The best order of 6 unequal parallel dipoles in a linear harmonic trap

6 classical particles move on the x axis: 3 of kind A (moment q = 2, trap energy 0.5x²), 1 of kind B (moment q = 4, trap energy 0.5x²), 1 of kind C (moment q = 6, trap energy 0.5x²) and 1 of kind D (moment q = 9, trap energy 0.5x²). A pair at distance r adds qq′/r³. Find the order in the ground state, and enclose its energy E₀.

Bounds, including the cost of other orders, are rounded outwards (lower ones down, upper ones up), and the closest rival's energy down and its slack up. Percentages come from the printed bounds.

Clusters first. Write each trap energy as kx²/2. The k total 6, so Lagrange's identity bounds the trap energy below by Σ_pairs kk′r²/12, and each pair can be minimized alone.
pair | number | energy | best r | minimum
AA | 3 | (1/12)r² + 4/r³ | 2.352 | 0.7684
AB | 3 | (1/12)r² + 8/r³ | 2.702 | 1.0139
AC | 3 | (1/12)r² + 12/r³ | 2.93 | 1.1925
AD | 3 | (1/12)r² + 18/r³ | 3.178 | 1.4024
BC | 1 | (1/12)r² + 24/r³ | 3.366 | 1.5735
BD | 1 | (1/12)r² + 36/r³ | 3.65 | 1.8505
CD | 1 | (1/12)r² + 54/r³ | 3.959 | 2.1764
So E₀ ≥ 18.73. The sum of a triple's three such pair energies has the minimum (certified as below) AAA 3.044 (×1), AAB 3.555 (×3), AAC 3.923 (×3), AAD 4.352 (×3), BAC 4.511 (×3), BAD 4.982 (×3), CAD 5.443 (×3), CBD 6.907 (×1). Each pair lies in 4 triples, and dividing the total by 4 gives E₀ ≥ 22.56. The 15 clusters of 4, divided by 6, give 26.39. The 6 clusters of 5, divided by 4, give 30.28.

In a fixed order each pair energy is convex in x′ − x, so it lies above its tangent at trial positions, a constant force 3qq′/r⁴. The particles then decouple. With G the net force on one from the others, minimizing kx²/2 − Gx gives E ≥ E_trial − Σ (kx − G)²/(2k) for that whole order. Take CBAAAD at −4.09, −2, −0.53, 0.69, 1.95, 3.97. For each later particle, a row gives the distance, the pair energy and the force on that particle.
C₁ | 2.09, 2.6289, 3.774 | 3.56, 0.266, 0.224 | 4.78, 0.1099, 0.069 | 6.04, 0.0545, 0.027 | 8.06, 0.1031, 0.038
B₂ | 1.47, 2.5185, 5.14 | 2.69, 0.411, 0.458 | 3.95, 0.1298, 0.099 | 5.97, 0.1692, 0.085
A₃ | 1.22, 2.2028, 5.417 | 2.48, 0.2622, 0.317 | 4.5, 0.1975, 0.132
A₄ | 1.26, 1.9996, 4.761 | 3.28, 0.5101, 0.467
A₅ | 2.02, 2.1838, 3.243
particle | G | kx | slack
C₁ | −4.132 | −4.09 | 0.00088
B₂ | −2.008 | −2 | 3.2×10⁻⁵
A₃ | −0.502 | −0.53 | 0.00039
A₄ | 0.716 | 0.69 | 0.00034
A₅ | 1.961 | 1.95 | 6.1×10⁻⁵
D₆ | 3.965 | 3.97 | 1.3×10⁻⁵
The rows' pair energies sum to 3.1624 + 3.2285 + 2.6625 + 2.5097 + 2.1838, and the trap adds 20.5243. The minimum for CBAAAD is therefore in [34.2694, 34.2712].

trial for CBAAAD | lower | upper | gap/E₀
equal spacing 1.6 from −4, matched to the equilibrium | −88 | 39 | 371%
equilibrium rounded to 0.1 | 33.2 | 34.3 | 3.2%
equilibrium rounded to 0.01 | 34.2694 | 34.2712 | 0.0053%
equilibrium rounded to 0.001 | 34.2709792 | 34.2709831 | 1.1×10⁻⁵%
Measured from the final upper bound, the cluster bounds leave 45%, 34%, 23% and 12%.

The closest rival, CAAABD, taken at −3.84, −2.02, −0.76, 0.46, 1.93, 4.24, has the unbalanced forces −0.049, 0.089, −0.04, −0.025, 0.039, −0.023, so it can't go below its energy less its slack, 34.433 − 0.008 = 34.425. Certifying all 60 orders (up to reflection) at their equilibria, in interval arithmetic, took 0.1 s. The table has the lowest 14 and the highest two.
rank | order | spacings | E, at least
1 | CBAAAD | 2.09, 1.47, 1.22, 1.26, 2.02 | 34.2709824
2 | CAAABD | 1.83, 1.26, 1.22, 1.47, 2.31 | 34.433
3 | CABAAD | 1.83, 1.47, 1.43, 1.26, 2.02 | 34.783
4 | CAABAD | 1.82, 1.26, 1.43, 1.48, 2.02 | 34.825
5 | BCAAAD | 2.07, 1.62, 1.22, 1.26, 2.02 | 35.51
6 | BAAACD | 1.65, 1.25, 1.22, 1.61, 2.50 | 36.07
7 | BACAAD | 1.65, 1.61, 1.57, 1.26, 2.01 | 36.56
8 | BAACAD | 1.64, 1.25, 1.56, 1.62, 2.03 | 36.70
9 | BDAAAC | 2.25, 1.78, 1.22, 1.25, 1.82 | 37.12
10 | ACAABD | 1.75, 1.62, 1.22, 1.46, 2.30 | 37.38
11 | BAAADC | 1.64, 1.25, 1.22, 1.77, 2.47 | 37.53
12 | ABAACD | 1.60, 1.47, 1.22, 1.61, 2.49 | 37.81
13 | ACABAD | 1.74, 1.62, 1.43, 1.47, 2.02 | 37.86
14 | ACBAAD | 1.74, 1.87, 1.42, 1.25, 2.01 | 38.09
59 | AADCBA | 1.36, 1.72, 2.16, 1.83, 1.56 | 46.42
60 | AACDBA | 1.35, 1.56, 2.15, 2.00, 1.56 | 46.62
The first equilibrium's energy is at most 34.2709825. So 34.2709824 ≤ E₀ ≤ 34.2709825, and the ground state is CBAAAD. Any inequivalent order costs at least 0.16 more, about 0.47% of E₀.